Zero-point isotope shift between ¹³³Cs¹⁶O and ¹³³Cs¹⁸O

The ²Π state of ¹³³Cs¹⁶O, not rotating and with electron spin ignored, is modelled in cm⁻¹ on the whole line by

H = −1.7003 d²/dx² + V, V = 15410y² + 100y³ + 1400y⁴ − 300y⁵, y = 1 − e⁻ˣ < 1.

Here x = 1.2(r − 2.532) for a bond length r in Å, and the reduced mass 14.277 u gives the kinetic coefficient K = 1.7003. V was fitted to CCSD(T)/def2-TZVPP energies from 2.23 to 3.01 Å (rms error 3 cm⁻¹ about its unrounded minimum) and made to keep a single well outside that range; the rounded numbers define H.

For ¹³³Cs¹⁸O (reduced mass 15.852 u) V is the same and K = 1.5314. With E(K) the lowest eigenvalue, bound Δ = E(1.7003) − E(1.5314), and the rms spread of r in ¹³³Cs¹⁶O. All claims are about this model, not about experiment.

Bounds, including derived ones and any figure marked "at least", are rounded outwards (lower ones down, upper ones up). Percentages of Δ come from the printed bounds, and ⟨V⟩ is the printed upper bound less the kinetic energy.

Sturm's theorem gives V ≥ 15424(y + 2×10⁻⁵)² − 0.048, a Morse curve, so at each K used below

E(K) ≥ 1.00002√(15424K) − K/4 − 0.048.

This is 161.4728 for ¹³³Cs¹⁶O and 153.2612 for ¹³³Cs¹⁸O. The state exp(−px − be⁻ˣ) has kinetic energy Kp/2. For ¹³³Cs¹⁶O, p = 94.8 and b = 95.3 give 80.594220 and ⟨V⟩ ≈ 80.968124, so E ≤ 161.562344, with energy variance 0.05136. For ¹³³Cs¹⁸O, p = 99.9 and b = 100.4 give 76.493430 and ⟨V⟩ ≈ 76.849512, so E ≤ 153.342942, with energy variance 0.04704. From V ≥ 15400y², the next levels are at least 481.6 and 457.2. Temple's inequality subtracts 0.05136/320.04 and 0.04704/303.86, leaving the lower bounds 161.562182 and 153.342786.

Subtracting gives 8.12 ≤ Δ ≤ 8.31 with the Morse bound. But H is linear in K, so E(K) is concave, and the slope Δ/0.1689 lies between those of chords reaching a distance h further out on either side, to fictitious masses. Errors in E are then multiplied by 0.1689/h, while curvature costs more as h grows. With h = 0.2, the Morse formula gives E(1.9003) ≥ 170.6826 and E(1.3314) ≥ 142.9241, so

(170.6826 − 161.562344)/0.2 ≤ Δ/0.1689 ≤ (153.342942 − 142.9241)/0.2, or 7.7 ≤ Δ ≤ 8.8.

The table repeats this with three grades of bound on E, each also calculated at the fictitious masses. The last multiplies the trial state by a sextic in y (5 ms per mass), which gives [161.5622785, 161.5622786] and [153.3428752, 153.3428753] for the two real ones.

Δ from | Morse | Temple | Temple, 7 functions
subtraction | [8.12, 8.31] | [8.21924, 8.21956] | [8.2194032, 8.2194034]
h = 0.8 | [7.2, 10.0] | [7.2, 10.0] | [7.2, 10.0]
h = 0.2 | [7.7, 8.8] | [7.78, 8.74] | [7.78, 8.74]
h = 0.06 | [7.6, 8.8] | [7.93, 8.53] | [7.93, 8.53]
h = 0.02 | [7.2, 9.2] | [7.98, 8.47] | [7.98, 8.47]
h = 0.003 | [2, 14] | [7.99, 8.46] | [8.00, 8.45]

With the Morse bound, subtraction (2.3% of Δ) beats the best chords (13%, at h = 0.2). With Temple's, subtraction (0.0039% of Δ) beats the best chords (5.7%, at h = 0.003). With 7 functions, subtraction (2.4×10⁻⁶% of Δ) beats the best chords (5.5%, at h = 0.003). The table's best ends give 8.2194032 ≤ Δ ≤ 8.2194034 cm⁻¹. The harmonic rule √15410·(√1.7003 − √1.5314) = 8.2499 is too high by at least 0.030; less the Morse term 0.1689/4 it is 8.2077, too low by at least 0.011.

The slope dE/dK is ⟨−d²/dx²⟩. Chords to K = 1.7003 ± 0.002, with 11 functions, put it between 47.4055 and 47.4336, so Heisenberg's inequality gives Var x ≥ 1/(4·47.4336). In the other direction, the sum rule Σₙ(Eₙ − E₀)|x₀ₙ|² = 1.7003 gives Var x ≤ 1.7003/(E₁ − E₀). From V ≥ 15500y² − 3, E₂ ≥ 798, and Lehmann's method with 10 functions proves E₁ − E₀ ≥ 320.827. Dividing by the scale 1.2 Å⁻¹, the rms spread of r in ¹³³Cs¹⁶O lies in [6.049, 6.067] pm. A grid solution has 6.059 pm, with 0.52% of the sum rule beyond n = 1 (both uncertified). The harmonic value 6.03927 pm is too low by at least 0.0097 pm.

Gaps and ratios use the printed bounds unless stated. Intermediate decimals and uncertified values are each rounded from full precision.